He in a trap, lowest ³S state: a moment bootstrap for the energy, and which identities to add

Electrons 1 and 2 move around a fixed nucleus of charge 2. Their distances from it are a and b, and from each other u, and ∇ acts on the coordinates of both. A harmonic trap of frequency 0.8 pulls both towards the nucleus. E is the lowest level with orbital angular momentum 0 whose spatial wave function is antisymmetric in 1 and 2. In atomic units
  H = −∇²/2 + V, with V = −2/a − 2/b + 1/u + 8a²/25 + 8b²/25.
A large variational calculation gives E ≈ −0.27703 (computed). The task is to prove a lower bound without a basis set.

Use Hylleraas's coordinates s = a + b, t = a − b and u. Let p = ab, and let c = (a² + b² − u²)/(2ab) be the cosine of the angle at the nucleus. So V = 1/u − 2s/p + 4s²/25 + 4t²/25, and the configurations are |t| ≤ u ≤ s. The lowest state is unique and has no nodes beyond those that its symmetry forces, so it is χ times a function of s, t and u that is even in t, where χ = st. As ∇²χ = 0, ∇²(χf) = χΔf, where Δf = ∇²f + 2∇χ·∇f/χ. Then
  |∇s|² = 2, |∇t|² = 2, |∇u|² = 2, ∇s·∇t = 0, ∇s·∇u = s(1 − c)/u, ∇t·∇u = t(1 + c)/u, Δs = 4/s + 2s/p, Δt = 4/t − 2t/p, Δu = 8/u.

Let ψ be the lowest state, ⟨X⟩ the mean of X with weight |ψ|², and g = ∇ ln(ψ/χ). For any function f, ⟨f(H − E)⟩ = 0, which after integrating by parts reads
  ⟨f|g|²/2 + f(V − E) − Δf/4⟩ = 0.
For any vector field Y, integrating by parts gives
  ⟨Y·g + div Y/2⟩ = 0,
where div includes the weight |χ|², so that div(h∇v) = ∇h·∇v + hΔv. Here Y and ∇f must stay bounded near the charges, have no jumps, and grow at most like a power, so that no boundary term is left. The bootstrap keeps a few of these identities, forgets that they come from a wave function, and allows any probability distribution of the configuration and of g that satisfies them. The bound is the lowest energy of any allowed distribution. An identity that this distribution already satisfies can't improve it alone. One that it violates may not either, if other distributions tie with it. To prove a bound, add the identities with multipliers, so that f and Y become sums, and κ multiplies the virial theorem, ⟨|g|²/2 − V′/2⟩ = 0, where V′ is the derivative of V with respect to a dilation, which multiplies each term by its degree in length. Completing the square in g gives
  ⟨f(V − E) − κV′/2 − Δf/4 + div Y/2 − |Y|²/(2(f + κ))⟩ ≤ 0, provided that f ≥ 0 and f + κ ≥ 0.
So if the function in these brackets is nowhere negative with E₀ in place of E, then (E − E₀)⟨f⟩ ≥ 0, and E ≥ E₀. “Proved” means that this was verified rigorously for all configurations by Bernstein subdivision. Proved bounds are rounded down, and the gaps and their percentages come from the bounds and E as printed. Limits are for ε → 0⁺, and a vanishing probability can still add to a mean that is large there. The distributions are rounded, so they meet even the kept identities only to within about 3% of their terms.

Each round scans a list of 25 simple identities for single additions, taking each f with its matching Y. It also looks for groups, by adding all the identities up to some degree and, if they gain, dropping the least useful in turn. It sets aside additions that gain too little, are numerically doubtful, or would bring more than 8 new identities or 20 in all. Of the rest it keeps the one with the largest estimate of ln(old gap/new gap)/(n + 1), even if another has a better bound. Here n is the number of identities added, and the gap is to the computed E. Any other additions shown are picked afterwards, and only if their bounds are worse and don't nearly tie. The tests on the distributions also come afterwards, and play no part in the choice.

Start with (1) and (2):
  (1) f = 1: ⟨|g|²⟩/2 + ⟨1/u⟩ − 2⟨s/p⟩ + 4⟨s²⟩/25 + 4⟨t²⟩/25 − E = 0.
  (2) Y = ∇s: ⟨∇s·g⟩ + 2⟨1/s⟩ + ⟨s/p⟩ = 0.
With f = 1 and Y = 2∇s, E ≥ −1.01 is proved, which leaves a gap of 0.73 to the computed E.
The allowed distribution with the lowest energy is about this one (computed), which no wave function has:
  probability 1 at s = 2.5, t = 0, u = 2.5 (in line on opposite sides of the nucleus), with g = −2∇s
  probability 0.8ε at s = 2 + ε, t = 2, u = 2 (electron 2 at the nucleus, in line on the same side of the nucleus), with g = −2∇s

Round 1. Some of the candidate identities, tested on this distribution with E = −1.01:
  (3) The virial theorem, from ⟨[H, G]⟩ = 0 for the generator G of dilations: ⟨|g|²⟩/2 + ⟨1/u⟩/2 − ⟨s/p⟩ − 4⟨s²⟩/25 − 4⟨t²⟩/25 = 0.
    Here the left side is 4.00 + 0.20 − 3.20 − 1.00 + 0 ≈ 0.00.
  (4) Y = u∇s: ⟨u∇s·g⟩ + ⟨s(1 − c)/u⟩/2 + 2⟨u/s⟩ + ⟨su/p⟩ = 0.
    Here the left side is −10.0 + 1.0 + 2.0 + 7.2 ≈ 0.2.
  (5) Y = ∇u: ⟨∇u·g⟩ + 4⟨1/u⟩ = 0.
    Here the left side is −4.00 + 1.60 ≈ −2.40.
  (6) f = s: ⟨s|g|²⟩/2 − ⟨1/s⟩ + ⟨s/u⟩ − ⟨s/p⟩/2 − 2⟨s²/p⟩ + 4⟨s³⟩/25 + 4⟨st²⟩/25 − E⟨s⟩ = 0.
    Here the left side is 10.0 − 0.4 + 1.0 − 1.6 − 14.4 + 2.5 + 0 + 2.5 ≈ −0.4.
  (7) Y = s∇s: ⟨s∇s·g⟩ + 3 + ⟨s²/p⟩ = 0.
    Here the left side is −10.0 + 3.0 + 7.2 ≈ 0.2.
Adding identities to those kept so far would give (computed):
  (3): no gain (meaning under about 1% of what is left to gain)
  (4): no gain
  (5): E ≥ −0.78
  (6) and (7): no gain
Keep (5). With f = 1 and Y = 2∇s − 0.12∇u, E ≥ −0.79 is proved, which leaves a gap of 0.51.
The allowed distribution with the lowest energy is about this one (computed), which no wave function has:
  probability 1 at s = 2.46, t = 0, u = 1.64 (84° apart as seen from the nucleus), with g = −2∇s + 0.12∇u
  probability 0.71ε at s = 2 + ε, t = 2, u = 2 (electron 2 at the nucleus, in line on the same side of the nucleus), with g = −2∇s + 0.12∇u

Round 2. Some of the candidate identities, tested on this distribution with E = −0.79:
  (8) f = u: ⟨u|g|²⟩/2 − 2⟨1/u⟩ + 1 − 2⟨su/p⟩ + 4⟨s²u⟩/25 + 4⟨t²u⟩/25 − E⟨u⟩ = 0.
    Here the left side is 6.1 − 1.2 + 1.0 − 11.0 + 1.6 + 0 + 1.3 ≈ −2.2.
  (4) as above.
    Here the left side is −6.30 + 0.67 + 1.33 + 5.51 ≈ 1.21.
  (9) Y = t∇t: ⟨t∇t·g⟩ + 3 − ⟨t²/p⟩ = 0.
    Here the left side is 0 + 3.00 − 2.84 ≈ 0.16.
  (6) as above.
    Here the left side is 9.1 − 0.4 + 1.5 − 1.5 − 13.7 + 2.4 + 0 + 1.9 ≈ −0.7.
  (7) as above.
    Here the left side is −9.45 + 3.00 + 6.84 ≈ 0.39.
  (10) Y = t²∇s: ⟨t²∇s·g⟩ + 2⟨t²/s⟩ + ⟨st²/p⟩ = 0.
    Here the left side is 0 + 0 + 5.68 ≈ 5.68.
  (11) Y = st∇t: ⟨st∇t·g⟩ + 3⟨s⟩ − ⟨st²/p⟩ = 0.
    Here the left side is 0 + 7.38 − 5.68 ≈ 1.70.
  (12) Y = s²∇s: ⟨s²∇s·g⟩ + 4⟨s⟩ + ⟨s³/p⟩ = 0.
    Here the left side is −23.2 + 9.8 + 15.5 ≈ 2.1.
  (3) as above.
    Here the left side is 3.69 + 0.30 − 3.05 − 0.97 + 0 ≈ −0.03.
Adding identities to those kept so far would give (computed):
  (4) and (8): E ≥ −0.77
  (3), (6), (7), (9), (10), (11) and (12): E ≥ −0.36
  (3): no gain
Keep (3), (6), (7), (9), (10), (11) and (12). Leaving one of them out would give, for example (computed):
  (3), (6), (7), (9), (10) and (11) alone: E ≥ −0.59
  (6), (7), (9), (10), (11) and (12) alone: E ≥ −0.40
With f = 1 + 3.89s, Y = (5.5 + 4.7s + 1.1s² + 0.5t²)∇s + (1.5st − 3.03t)∇t − 0.43∇u and κ = 1.5, E ≥ −0.368 is proved, which leaves a gap of 0.091.
The allowed distribution with the lowest energy is about this one (computed), which no wave function has:
  probability 0.59 at s = 2.48, t = 0.56, u = 2.48 (in line on opposite sides of the nucleus), with g = −1.98∇s − 0.032∇t + 0.035∇u
  probability 0.31 at s = 1.77, t = 1.4, u = 1.4 (in line on the same side of the nucleus), with g = −1.94∇s + 0.056∇t + 0.046∇u
  probability 0.1 at s = 3.84, t = 2.98, u = 2.98 (in line on the same side of the nucleus), with g = −2.54∇s − 0.47∇t + 0.025∇u
  probability 0.09ε² at s = ε + ε², t = 0, u = ε² (both at the nucleus, in the same direction from the nucleus), with g = −2.2∇s + 0.17∇u

Round 3. Some of the candidate identities, tested on this distribution with E = −0.368:
  (13) Y = u²∇s: ⟨u²∇s·g⟩ + ⟨s(1 − c)⟩ + 2⟨u²/s⟩ + ⟨su²/p⟩ = 0.
    Here the left side is −21.0 + 2.9 + 4.1 + 12.2 ≈ −1.8.
  (8) as above.
    Here the left side is 9.2 − 1.2 + 1.0 − 11.8 + 2.4 + 0.6 + 0.8 ≈ 1.0.
  (4) as above.
    Here the left side is −8.89 + 0.59 + 1.83 + 5.89 ≈ −0.58.
  (14) f = su: ⟨su|g|²⟩/2 + ⟨s(c − 5)/u⟩/2 − ⟨u/s⟩ + ⟨s⟩ − ⟨su/p⟩/2 − 2⟨s²u/p⟩ + 4⟨s³u⟩/25 + 4⟨st²u⟩/25 − E⟨su⟩ = 0.
    Here the left side is 24.2 − 2.8 − 0.9 + 2.4 − 2.9 − 27.6 + 6.7 + 2.0 + 2.0 ≈ 3.1.
  (15) Y = su∇s: ⟨su∇s·g⟩ + ⟨s²(1 − c)/u⟩/2 + 3⟨u⟩ + ⟨s²u/p⟩ = 0.
    Here the left side is −22.9 + 1.5 + 6.6 + 13.8 ≈ −1.0.
  (16) Y = tu∇t: ⟨tu∇t·g⟩ + ⟨t²(1 + c)/u⟩/2 + 3⟨u⟩ − ⟨t²u/p⟩ = 0.
    Here the left side is −0.72 + 0.73 + 6.59 − 5.02 ≈ 1.58.
Adding identities to those kept so far would give (computed):
  (13): E ≥ −0.349
  (4) and (8): E ≥ −0.338
  (14) and (15): E ≥ −0.346
  (16): E ≥ −0.335
Keep (16). With f = 1 + 2.526s, Y = (4.212 + 3.1s + 0.7s² + 0.33t²)∇s + (−1.88t + 0.76st + 0.23tu)∇t − 0.362∇u and κ = 0.9, E ≥ −0.337 is proved, which leaves a gap of 0.060.

Round 4. Some of the candidate identities:
  (17) Y = u∇u: ⟨u∇u·g⟩ + 5 = 0.
  (18) Y = s∇u: ⟨s∇u·g⟩ + ⟨s(9 − c)/u⟩/2 = 0.
Adding identities to those kept so far would give (computed):
  (17): E ≥ −0.322
  (4) and (8): E ≥ −0.325
  (18): E ≥ −0.312
Keep (18). With f = 1 + 16.53s, Y = (17.4 + 20s + 4.6s² + 2t²)∇s + (−12.284t + 4.7st + 1.6tu)∇t + (−1 − 0.7s)∇u and κ = 6, E ≥ −0.314 is proved, which leaves a gap of 0.037.
The allowed distribution with the lowest energy is about this one (computed), which no wave function has:
  probability 0.389 at s = 1.68, t = 1.16, u = 1.48 (98° apart as seen from the nucleus), with g = −1.92∇s + 0.067∇t + 0.063∇u
  probability 0.35 at s = 2.56, t = 1.72, u = 1.99 (64° apart as seen from the nucleus), with g = −2.12∇s − 0.1∇t + 0.057∇u
  probability 0.23 at s = 3.1, t = 0, u = 2.15 (88° apart as seen from the nucleus), with g = −2.12∇s + 0.054∇u
  probability 0.031 at s = 4.04, t = 3.43, u = 4.04 (in line on opposite sides of the nucleus), with g = −2.67∇s − 0.61∇t + 0.052∇u
  probability 0.012ε² at s = ε + ε², t = 0, u = ε² (both at the nucleus, in the same direction from the nucleus), with g = −2.49∇s + 0.14∇u

Round 5. Some of the candidate identities, tested on this distribution with E = −0.314:
  (8) as above.
    Here the left side is 8.2 − 1.1 + 1.0 − 11.4 + 2.1 + 0.7 + 0.6 ≈ 0.1.
  (4) as above.
    Here the left side is −7.80 + 0.57 + 1.61 + 5.69 ≈ 0.07.
  (19) Y = t²∇u: ⟨t²∇u·g⟩ + ⟨t²(5 + c)/u⟩ = 0.
    Here the left side is −4.71 + 4.91 ≈ 0.20.
  (13) as above.
    Here the left side is −16.1 + 2.2 + 3.0 + 11.0 ≈ 0.1.
Adding identities to those kept so far would give (computed):
  (4) and (8): E ≥ −0.304
  (19): E ≥ −0.312
  (13): no gain
Keep (4) and (8). Leaving one of them out would give, for example (computed):
  (4) alone: no gain
  (8) alone: no gain
With f = 1 + 10.63s + 3u, Y = (11.72 + 10.7s + 7u + 3.6s² + 1.55t²)∇s + (−9.73t + 3.25st + 1.9tu)∇t + (1.54 − s)∇u and κ = 4.4, E ≥ −0.305 is proved, which leaves a gap of 0.028.
The allowed distribution with the lowest energy is about this one (computed), which no wave function has:
  probability 0.5 at s = 1.75, t = 1.16, u = 1.41 (75° apart as seen from the nucleus), with g = −1.89∇s + 0.056∇t + 0.0074∇u
  probability 0.24 at s = 2.94, t = 0, u = 2.2 (97° apart as seen from the nucleus), with g = −2.07∇s + 0.032∇u
  probability 0.15 at s = 2.86, t = 2.27, u = 2.86 (in line on opposite sides of the nucleus), with g = −2.25∇s − 0.26∇t + 0.03∇u
  probability 0.11 at s = 3.42, t = 2.08, u = 2.08 (in line on the same side of the nucleus), with g = −2.33∇s − 0.23∇t + 0.039∇u
  probability 0.0094ε² at s = ε + ε², t = ε, u = ε (both at the nucleus, in line on the same side of the nucleus), with g = −2.17∇s − 0.29∇u

Round 6. Some of the candidate identities, tested on this distribution with E = −0.305:
  (17) as above.
    Here the left side is −4.78 + 5.00 ≈ 0.22.
  (13) as above.
    Here the left side is −16.2 + 2.3 + 3.1 + 11.2 ≈ 0.4.
  (20) Y = u²∇u: ⟨u²∇u·g⟩ + 6⟨u⟩ = 0.
    Here the left side is −10.8 + 11.3 ≈ 0.5.
  (21) f = t²: ⟨t²|g|²⟩/2 − 3 + ⟨t²/u⟩ + ⟨t²/p⟩ − 2⟨st²/p⟩ + 4⟨s²t²⟩/25 + 4⟨t⁴⟩/25 − E⟨t²⟩ = 0.
    Here the left side is 8.9 − 3.0 + 1.0 + 2.8 − 13.1 + 2.2 + 1.1 + 0.6 ≈ 0.5.
Adding identities to those kept so far would give (computed):
  (13): E ≥ −0.2978
  (13), (17), (20) and (21): E ≥ −0.2892
Keep (13), (17), (20) and (21). Leaving one of them out would give, for example (computed):
  (13), (17) and (20) alone: E ≥ −0.2941
  (13), (17) and (21) alone: E ≥ −0.2935
With f = 1 + 2.344s + 0.63u + 0.08t², Y = (4.195 + 2.56s + 0.9u + 0.8s² + 0.503t² + 0.16u²)∇s + (−2.395t + 0.84st + 0.46tu)∇t + (−0.0506 − 0.3s + 0.39u − 0.07u²)∇u and κ = 1, E ≥ −0.2897 is proved, which leaves a gap of 0.013.
One more round was tried, but did not end in a better proved bound.

With 18 identities, the gap is 1.7% of the first one.